Three-index conditions on a few orbitals: ArN⁺, (8e, 6o)

The bond length is set to 1.80 Å. H is the Coulomb Hamiltonian of 8 electrons in the 6 natural orbitals of a ¹A₂ CASSCF/cc-pVDZ solution, with 8 inner orbitals (6 a₁, 1 b₁, 1 b₂) kept full. This finite model is defined by its integrals in double precision, and its lower bounds say nothing about the continuum.

Orbitals (C2v labels; main atomic weights):
1 (b₁), 2 (b₂): Ar 3pπ
3 (a₁): σ; Ar 3p 58%, N 2p 28%
4 (b₁), 5 (b₂): N 2pπ
6 (a₁): σ*; N 2p 67%, Ar 3p 25%

The determinant Φ with occupations |222200⟩ lies at −580.5912 hartree. E is H's lowest singlet eigenvalue, in millihartree (mEh) from there, and −E will be called the correlation energy. On which orbitals must T1 and T2′ be imposed to mend the DQG lower bound?

Energy bounds are rounded outwards (lower ones down, upper ones up). The gaps and percentages that follow come from the printed numbers.

⟨H⟩ is linear in the one- and two-electron density matrices (the moments), so its minimum under conditions that every state obeys is a lower bound, here certified in interval arithmetic. The minimizing moments are called the optimum. With annihilators a, occupations n = a†a and their total N, ⟨B†B⟩ ≥ 0 for any linear combination B of monomials aa (D), a†a† (Q) or a†a (G). For aaa (T1) or a†aa (T2), the three-electron terms cancel in ⟨B†B + BB†⟩ ≥ 0. T2′ is ⟨B†B + CC†⟩ ≥ 0, where C is of type a†aa and B adds single annihilators to it. The moments are spin-invariant, and obey the sum rules ⟨X(N − 8)⟩ = ⟨XS_z⟩ = 0 for X = 1 or a†a.

Full CI (24 ¹A₂ functions) gives a state Ψ with the leading weights |222110⟩ 0.967, |220112⟩ 0.024, |121211⟩ 0.0034, |211121⟩ 0.0034, |120212⟩ 0.00049, |210122⟩ 0.00049 and occupations 1.995, 1.995, 1.943, 1.004, 1.004, 0.058. By symmetry Φ has no weight in it, so the correlation energy here includes a change of configuration. Another singlet has practically the same energy, so an optimum may resemble a mixture of states more than Ψ. Ψ proves E ≤ −68.1912 and is numerically exact, so a lower bound's gap to that is its own slack. DQG gives E ≥ −68.545 in 0.07 s, a gap of 0.3538 mEh, or 0.52% of the correlation energy.

Restricted to k orbitals, T1 and T2′ are matrices with one row for each operator, or k(2k² − k + 1) spin-adapted rows. The DQG optimum, with (uncertified) occupations 1.995, 1.995, 1.943, 1.005, 1.005, 0.058, violates them by over 10⁻⁵ on 1 of the 15 pairs, 4 of the 20 triples and 7 of the 15 quadruples of orbitals. An eigenvalue is the least value of a condition's mean square over B with coefficients of norm 1. Each line below adds the conditions on one of the most violated sets to DQG, or on all sets of a size at once, as separate matrices.
orbitals | rows | lowest eigenvalue | E ≥ | DQG gap closed
{3,6} | 14 | −0.00013 | −68.529 | 4.5%
{1,3,6} | 48 | −0.00017 | −68.524 | 5.9%
{2,3,6} | 48 | −0.00017 | −68.524 | 5.9%
{3,4,6} | 48 | −0.00015 | −68.529 | 4.5%
{3,4,5,6} | 116 | −0.00078 | −68.508 | 10%
{1,3,4,6} | 116 | −0.00042 | −68.516 | 8.2%
{2,3,5,6} | 116 | −0.00042 | −68.516 | 8.2%
{1,2,3,6} | 116 | −0.00021 | −68.516 | 8.2%
all pairs | 210 | – | −68.529 | 4.5%
all triples | 960 | – | −68.522 | 6.5%
all quadruples | 1740 | – | −68.491 | 15%

Now grow the best of those quadruples, 3 [σ], 4, 5 [N 2pπ] and 6 [σ*], by adding each time the orbital that exposes the lowest eigenvalue. The DQG optimum violates T1 on the set. Take B₁ = a₅↓a₅↑a₃↑, B₂ = a₄↓a₄↑a₃↑ and B₃ = a₆↑a₃↓a₃↑ (braces are anticommutators).
rounded mean of | Ψ | DQG
{B₁†, B₁} = n₃↑n₅↑n₅↓ + (1−n₃↑)(1−n₅↑)(1−n₅↓) = 1 − n₃↑ − n₅↑ − n₅↓ + n₃↑n₅↑ + n₃↑n₅↓ + n₅↑n₅↓ | 0.00213 | 0.25063
{B₂†, B₂} = n₃↑n₄↑n₄↓ + (1−n₃↑)(1−n₄↑)(1−n₄↓) | 0.00213 | 0.25063
{B₃†, B₃} = n₃↑n₃↓n₆↑ + (1−n₃↑)(1−n₃↓)(1−n₆↑) | 0.00035 | 0.00023
{B₁†, B₂} = [n₃↑ + (1−n₃↑)]a†₅↑a†₅↓a₄↓a₄↑ = a†₅↑a†₅↓a₄↓a₄↑ | 0.00000 | −0.24771
{B₁†, B₃} = [n₃↑ + (1−n₃↑)]a†₅↑a†₅↓a₆↑a₃↓ = a†₅↑a†₅↓a₆↑a₃↓ | −0.00030 | −0.00099
{B₂†, B₃} = [n₃↑ + (1−n₃↑)]a†₄↑a†₄↓a₆↑a₃↓ = a†₄↑a†₄↓a₆↑a₃↓ | −0.00030 | −0.00099
For B = B₁ + B₂ + 3B₃, the last column gives ⟨B†B + BB†⟩ = 0.25063 + 0.25063 + 9×0.00023 − 2×0.24771 − 6×0.00099 − 6×0.00099 = −0.00397, against 0.00381 in Ψ.
The DQG optimum violates T2′ on the set. For B = a†₆↓a₆↑a₃↑, {B†, B} = n₃↑n₆↑(1−n₆↓) + (1−n₃↑)(1−n₆↑)n₆↓ = n₆↓ + n₃↑n₆↑ − n₃↑n₆↓ − n₆↑n₆↓ has the mean 0.00003 in Ψ, but −0.00013 in that optimum. With 116 rows on {3,4,5,6} (0.1 s), E ≥ −68.508: 10% of the DQG gap is closed.

Adding orbital 1 or 2 would expose an eigenvalue of −0.00039 or −0.00039, so 1 [Ar 3pπ] is next. The previous optimum violates T2′ on the enlarged set. Take B₁ = a†₆↓a₃↑a₁↑, B₂ = a†₆↓a₆↑a₄↑ and B₃ = a†₁↓a₆↑a₃↑.
rounded mean of | Ψ | optimum
{B₁†, B₁} = n₁↑n₃↑(1−n₆↓) + (1−n₁↑)(1−n₃↑)n₆↓ = n₆↓ + n₁↑n₃↑ − n₁↑n₆↓ − n₃↑n₆↓ | 0.96780 | 0.96723
{B₂†, B₂} = n₄↑n₆↑(1−n₆↓) + (1−n₄↑)(1−n₆↑)n₆↓ | 0.00333 | 0.00341
{B₃†, B₃} = (1−n₁↓)n₃↑n₆↑ + n₁↓(1−n₃↑)(1−n₆↑) | 0.00016 | 0.00017
{B₁†, B₂} = [(1−n₆↓) + n₆↓]a†₁↑a†₃↑a₆↑a₄↑ = a†₁↑a†₃↑a₆↑a₄↑ | −0.01925 | −0.01926
{B₁†, B₃} = [n₃↑ + (1−n₃↑)]a†₁↑a†₁↓a₆↓a₆↑ = a†₁↑a†₁↓a₆↓a₆↑ | −0.01097 | −0.01262
{B₂†, B₃} = [n₆↑ + (1−n₆↑)]a†₁↓a†₄↑a₆↓a₃↑ = a†₁↓a†₄↑a₆↓a₃↑ | 0.00020 | 0.00064
For B = B₁ − 9B₂ + 69B₃, the last column gives ⟨B†B + BB†⟩ = 0.96723 + 81×0.00341 + 4761×0.00017 + 18×0.01926 − 138×0.01262 − 1242×0.00064 = −0.13695, against 0.58353 in Ψ. With 230 rows on {1,3,4,5,6} (0.2 s), E ≥ −68.479: 19% of the DQG gap is closed.

Orbital 2 [Ar 3pπ] comes last. The previous optimum violates T2′ on the enlarged set. Take B₁ = a†₃↓a₅↑a₃↑, B₂ = a†₃↓a₃↑a₂↑ and B₃ = a†₅↓a₆↑a₃↑.
rounded mean of | Ψ | optimum
{B₁†, B₁} = n₃↑(1−n₃↓)n₅↑ + (1−n₃↑)n₃↓(1−n₅↑) = n₃↓ − n₃↑n₃↓ + n₃↑n₅↑ − n₃↓n₅↑ | 0.00363 | 0.00375
{B₂†, B₂} = n₂↑n₃↑(1−n₃↓) + (1−n₂↑)(1−n₃↑)n₃↓ | 0.00333 | 0.00343
{B₃†, B₃} = n₃↑(1−n₅↓)n₆↑ + (1−n₃↑)n₅↓(1−n₆↑) | 0.00021 | 0.00024
{B₁†, B₂} = −[n₃↑(1−n₃↓) − (1−n₃↑)n₃↓]a†₅↑a₂↑ = −(n₃↑ − n₃↓)a†₅↑a₂↑ | 0.00001 | −0.00014
{B₁†, B₃} = [n₃↑ + (1−n₃↑)]a†₅↑a†₅↓a₆↑a₃↓ = a†₅↑a†₅↓a₆↑a₃↓ | −0.00030 | −0.00088
{B₂†, B₃} = −[n₃↑ + (1−n₃↑)]a†₂↑a†₅↓a₆↑a₃↓ = −a†₂↑a†₅↓a₆↑a₃↓ | −0.00020 | −0.00074
For B = B₁ + B₂ + 4B₃, the last column gives ⟨B†B + BB†⟩ = 0.00375 + 0.00343 + 16×0.00024 − 2×0.00014 − 8×0.00088 − 8×0.00074 = −0.00222, against 0.00634 in Ψ. With 402 rows on {1,2,3,4,5,6} (0.3 s), E ≥ −68.2184: 92% of the DQG gap is closed, and 0.0272 mEh (0.040% of the correlation energy) is left.

Leaving one orbital out loses part of the full gain, from DQG to T1 and T2′ on all orbitals:
orbital | occupation in Ψ | E ≥ | share of the full gain lost
1 [Ar 3pπ] | 1.995 | −68.479 | 80%
2 [Ar 3pπ] | 1.995 | −68.479 | 80%
3 [σ] | 1.943 | −68.520 | 92%
4 [N 2pπ] | 1.004 | −68.498 | 86%
5 [N 2pπ] | 1.004 | −68.498 | 86%
6 [σ*] | 0.058 | −68.516 | 91%